How much frustration a ferromagnet on the frustrated bilayer breathing kagome lattice survives, J = (−0.25, J₂, −0.5, −1, −1)

Spins 1/2 sit on the infinite frustrated bilayer breathing kagome lattice. Its 2D cell has six sites (A1 to A6), and A4(0,−1) is A4 shifted by (0,−1) cells. Each cell's 27 bonds form five symmetry classes:
class 1, J₁ = −0.25: A1–A4, A1–A5, A2–A3, A2–A6, A3–A6, A4–A5 (in a layer, making triangles)
class 2, J₂ > 0: A1–A4(0,−1), A1–A5(1,−1), A2–A3(0,−1), A2–A6(1,−1), A3–A6(1,0), A4–A5(1,0) (in a layer, making triangles)
class 3, J₃ = −0.5: A1–A2, A3–A4, A5–A6 (rungs, making dimers)
class 4, J₄ = −1: A1–A3, A1–A6, A2–A4, A2–A5, A3–A5, A4–A6 (diagonals between the layers, making hexagons)
class 5, J₅ = −1: A1–A3(0,−1), A1–A6(1,−1), A2–A4(0,−1), A2–A5(1,−1), A3–A5(1,0), A4–A6(1,0) (diagonals between the layers, making hexagons)
H = Σ J Sᵢ·Sⱼ counts each bond once, with ħ = 1. Bound J₂*, the largest J₂ at which the fully polarized state is a ground state.

Bounds are rounded outwards (lower ones down, upper ones up). Gaps and percentages come from the printed bounds.

Let p₁, p₂, p₃, p₄, p₅ average the singlet projector Π = 1/4 − S·S by class. A cell's energy exceeds the polarized state's by 1.5 p₁ − 6J₂p₂ + 1.5 p₃ + 6p₄ + 6p₅. Three spins obey aΠ₁₂ + bΠ₂₃ ≥ Π₁₃/(1/a + 1/b) for a, b > 0, like conductances in series. The path A1–A6(1,−1)–A4(0,−1) spans a class-2 bond. Sharing each ferromagnetic coupling among that path's symmetry copies gives 1/2 to each of its two class-5 bonds. So J₂* ≥ 1/(2 × 2) = 1/4.

To test magnons of long wavelength, tilt the spins by small angles proportional to u = 0, 0, 0, 0, 0, 0 on A1, A2, A3, A4, A5, A6, growing by 1 and 0 per cell along the axes. A bond's Π is then proportional to (Δu)², and by class Σ(Δu)² is 0, 4 × 1² = 4, 0, 0 and 4 × 1² = 4. So J₂* ≤ 4/4 = 1.

Each of these optimized states lies below the polarized one for J₂ over its entry, by interval arithmetic.
state | J₂* ≤
two magnons over 3000 nearby relative positions, with Bloch phases (0°, 0°) per cell | 0.911
three magnons over 9000 nearby relative positions, with Bloch phases (0°, 180°) per cell | 0.890
four magnons over 12000 nearby relative positions, with Bloch phases (0°, 0°) per cell | 0.859

Spread the coefficients of 1.5 p₁ − 6J₂p₂ + 1.5 p₃ + 6p₄ + 6p₅ over a cluster to make an operator W, perhaps with added terms whose weights cancel over equivalent places. If W ≥ 0, then summing its symmetry copies shows that no state lies below the polarized one, so J₂* ≥ J₂. Here are six of 50 clusters tried with tuned weights, each the best trade-off of bound and simplicity in its size range, except III, picked as a weaker contrast:
I, a tetrahedron with two of its ten neighbours: A1, A2, A3(0,−1), A4(0,−1), A5(1,−1), A5
II, A1 with seven of its nine neighbours: A1, A2, A4(0,−1), A5(1,−1), A3(0,−1), A6(1,−1), A4, A5
III, a tetrahedron with four of its ten neighbours: A1, A2, A3(0,−1), A4(0,−1), A5, A6, A5(0,−1), A6(0,−1)
IV, a tetrahedron with seven of its ten neighbours: A1, A2, A3(0,−1), A4(0,−1), A5(1,−1), A6(1,−1), A5, A6, A3, A4, A5(0,−1)
V, a 6-site simplex with seven of its twelve neighbours: A1, A2, A3(0,−1), A4(0,−1), A5(1,−1), A6(1,−1), A3, A4, A5, A6, A1(0,−1), A2(0,−1), A5(0,−1)
VI, a tetrahedron with its ten neighbours: A1, A2, A3(0,−1), A4(0,−1), A5(1,−1), A6(1,−1), A5, A6, A5(0,−1), A6(0,−1), A3, A4, A1(0,−1), A2(0,−1)
The table has the best J₂ at which a search by Newton's method certified each, to 0.001, with the number of free weights in brackets.
cluster | sites | equal weights | tuned weights | added pair terms | added four-site terms | gap relative to 0.859 | seconds
I | 6 | 0.539 | 0.605 (7) | none free | 0.606 (14) | 29% | 0.3
II | 8 | 0.552 | 0.719 (7) | none free | 0.726 (24) | 15% | 0.6
III | 8 | 0.343 | 0.387 (1) | none free | none free | 55% | 0.8
IV | 11 | 0.531 | 0.744 (26) | 0.746 (42) | not run | 13% | 4
V | 13 | 0.562 | 0.757 (33) | 0.757 (63) | not run | 12% | 23
VI | 14 | 0.548 | 0.761 (9) | 0.761 (13) | not run | 11% | 10

At J₂ = 0.76, number the sites of VI from 1 to 14 and share out these weights evenly:
Π, class 1, total 1.5: 1.321 over 1–7, 2–8, 3–10, 4–9; 1.321 over 1–12, 2–11, 3–14, 4–13; −1.142 over 7–12, 8–11, 9–13, 10–14
Π, class 2, total −4.56: −1.656 over 1–4, 2–3; −2.904 over 1–5, 2–6, 3–6, 4–5
Π, class 3, total 1.5: 1.115 over 1–2, 3–4; 1.137 over 5–6; −0.376 over 7–8, 9–10; −0.376 over 11–12, 13–14
Π, class 4, total 6: 3.311 over 1–8, 2–7, 3–9, 4–10; 3.311 over 1–11, 2–12, 3–13, 4–14; −0.622 over 7–11, 8–12, 9–14, 10–13
Π, class 5, total 6: 2.221 over 1–3, 2–4; 3.779 over 1–6, 2–5, 3–5, 4–6
Interval Cholesky factorization proves W ≥ 0.0031 outside the polarized multiplet, where it vanishes, so J₂* ≥ 0.76. The table's 0.761 comes from a separate certificate at that J₂, with the weights tuned to seven decimals.

The best lower bound is the table's entry for VI with tuned weights, whose certificate isn't printed. So 0.761 ≤ J₂* ≤ 0.859. Cluster VI closes 84% of the distance from 0.25 to 0.859. The softest single magnon found would put the threshold at 1.000, which the state of four magnons proves too high by at least 0.141.